Ground-state phase diagram of the hard-core lattice gas on the centred square lattice

The infinite centred square lattice consists of the integer points (x, y), of type A where x + y is even and B where it is odd, with metric R² = x² + y². Each site has an occupation n = 0 or 1, and H = Σ V nᵢnⱼ − Σ μ nᵢ, counting each pair once, with couplings labelled by symmetry class. No two particles may form a pair of class 1 or 2.

class | R² | example | pairs per site
1 | 1 | (0,0) to (1,0), A–B | 2
2 | 2 | (0,0) to (1,1), A–A | 1
2′ | 2 | (1,0) to (0,1), B–B | 1
3 | 4 | (0,0) to (2,0), A–A | 1

Bound the ground-state energy per site, E₀, for all real V₂′, V₃, μ_A and μ_B.

With spatial averages θ = ⟨n⟩ and P = ⟨nᵢnⱼ⟩, the energy per site is E = −(1/2)μ_A θ_A − (1/2)μ_B θ_B + V₂′P₂′ + V₃P₃. An inequality that holds in every state of a small cluster can be averaged over all the cluster's symmetry images. That makes it a linear constraint on these moments in any configuration, periodic or not. Below, a, b, c, … are the values on a cluster's sites, in order, and brackets give the classes of their pairs.

On the pair a (1,0), b (0,1) [types BB; in class 2′], L₁ = ⟨b(1−a)⟩ = θ_B − P₂′ ≥ 0.
On (0,0), (2,0) [types AA; in class 3], L₂ = ⟨b(1−a)⟩ = θ_A − P₃ ≥ 0.
On the square a (0,0), b (1,0), c (0,1), d (1,1) [types ABBA; ab, ac, ad, bd, cd excluded; bc in class 2′], the integer N = a+b+c+d has ⟨N⟩ = 2θ_A + 2θ_B and ⟨N²⟩ = 2θ_A + 2θ_B + 2P₂′, so (N−1)(N−2) ≥ 0 gives L₃ = 1 − 2θ_A − 2θ_B + P₂′ ≥ 0.
On the centred square a (1,−1), b (0,0), c (1,0), d (2,0), e (1,1) [types AABAA; ab, ac, ad, bc, be, cd, ce, de excluded; ae, bd in 3], N = a+b+c+d+e has ⟨N⟩ = 4θ_A + θ_B and ⟨N²⟩ = 4θ_A + θ_B + 4P₃, so (N−1)(N−2) ≥ 0 gives L₄ = 1 − 4θ_A − θ_B + 2P₃ ≥ 0.
On a (0,0), b (1,0), c (2,0), d (0,1), e (1,1), f (2,1), g (1,2) [types ABABABB], add these lines, whose means follow the arrows:
  −(a + c + e) → −3θ_A
  g − (b + d + f) → −2θ_B
  bd + bf → 2P₂′
  2ac → 2P₃
  df − bg → 0, in a further class 3′, with R² = 4
  af + cd − (ag + cg) → 0, in a further class 4, with R² = 5
Over 27 allowed states the least sum is −1, so L₅ = 1 − 3θ_A − 2θ_B + 2P₂′ + 2P₃ ≥ 0.
On a (0,−2), b (2,−2), c (−1,−1), d (0,−1), e (1,−1), f (2,−1), g (3,−1), k (0,0), l (1,0), m (2,0), o (−1,1), p (0,1), r (1,1), s (2,1), t (3,1), u (0,2), v (2,2) [types AAABABAABAABABAAA], add:
  −(a + b + c + g + o + t + u + v) − 4(e + k + m + r) → −24θ_A
  −2(d + f + p + s) − 6l → −14θ_B
  2(dl + fl + lp + ls) → 8P₂′
  2(ak + bm + ce + eg + ku + mv + or + rt) − (ab + co + gt + uv) → 12P₃
  al + bl + cl + gl + lo + lt + lu + lv − (af + bd + cp + do + ft + gs + pv + su) → 0, in class 4
Over 800 allowed states the least sum is −8, so L₆ = 4 − 12θ_A − 7θ_B + 4P₂′ + 6P₃ ≥ 0.

These, with the obvious P₂′ ≥ 0 and P₃ ≥ 0, enclose a polytope with 10 vertices. As E is linear, its least value at a vertex bounds E₀ from below.

vertex | k with Lₖ = 0 | θ_A | θ_B | P₂′ | P₃ | E
I | 1, 2, 3, 4 | 0 | 1 | 1 | 0 | (2V₂′ − μ_B)/2
II | 1, 2 | 0 | 0 | 0 | 0 | 0
III | 1, 2, 3, 4 | 1/2 | 0 | 0 | 1/2 | (2V₃ − μ_A)/4
IV | 2, 3, 5 | 0 | 1/2 | 0 | 0 | −μ_B/4
V | 3, 4, 5, 6 | 1/4 | 1/4 | 0 | 1/8 | (V₃ − μ_A − μ_B)/8
VI | 1, 4 | 1/4 | 0 | 0 | 0 | −μ_A/8
VII | 4, 5 | 1/5 | 1/5 | 0 | 0 | (−μ_A − μ_B)/10
VIII | 4, 5, 6 | 1/6 | 1/3 | 1/12 | 0 | (V₂′ − μ_A − 2μ_B)/12
IX | 3, 4, 6 | 1/8 | 1/2 | 1/4 | 0 | (4V₂′ − μ_A − 4μ_B)/16
X | 3, 5, 6 | 1/9 | 4/9 | 1/9 | 0 | (2V₂′ − μ_A − 4μ_B)/18

Periodic structures realize these:
I: vacancies on type A and particles on type B.
II: the empty lattice.
III: particles only at (0,0), with periods (2,0), (0,2) (4-site √2×√2 cell).
IV: particles only at (1,0), with periods (2,0), (0,2) (4-site √2×√2 cell).
V: particles only where 2x + y ≡ 0 mod 4 (8-site cell).
VI: particles only at (0,0), with periods (2,2), (2,−2) (8-site 2×2 cell).
VII: particles only where 2x − y ≡ 0 mod 5 (10-site √5×√5 cell).
VIII: particles only where 3x − y ≡ 0, 5, 7 mod 12 (12-site cell).
IX: particles only at (0,0), (2,1), (1,2), (3,2), (2,3), with periods (4,0), (0,4) (16-site 2√2×2√2 cell).
X: particles only at (0,0), (2,1), (−1,2), (1,2), (1,4), with periods (3,3), (3,−3) (18-site 3×3 cell).

As all 10 are realized, the bound is always exact. A realized vertex is a ground state wherever no adjacent vertex (in brackets) is lower, for example:
VIII: 3V₃ + μ_B ≥ 2V₂′ + μ_A (V), 4μ_B ≥ 5V₂′ + μ_A (VII), 8V₂′ + μ_A ≥ 4μ_B (IX), V₂′ + μ_A ≥ 2μ_B (X).
IX: 12V₂′ + μ_A ≥ 4μ_B (I), 2V₃ + 2μ_B ≥ 4V₂′ + μ_A (V), 4μ_B ≥ 8V₂′ + μ_A (VIII), μ_A + 4μ_B ≥ 20V₂′ (X).
X: 2μ_A ≥ 4V₂′ + μ_B (IV), 9V₃ + 7μ_B ≥ 8V₂′ + 5μ_A (V), 2μ_B ≥ V₂′ + μ_A (VIII), 20V₂′ ≥ μ_A + 4μ_B (IX).

The last table starts from the box in which each moment has its own range, and admits the Lₖ by cluster size. It counts the region's vertices and those that a structure realizes. The searches whose results were kept took 0.3 s, with candidate clusters and inequalities already listed.

inequalities | vertices | realized | relative volume
none | 16 | 2 | 289
up to 2 sites | 9 | 2 | 72.3
up to 4 sites | 5 | 4 | 1.51
up to 5 sites | 6 | 5 | 1.004
up to 7 sites | 8 | 7 | 1.0002
up to 17 sites | 10 | 10 | 1.0000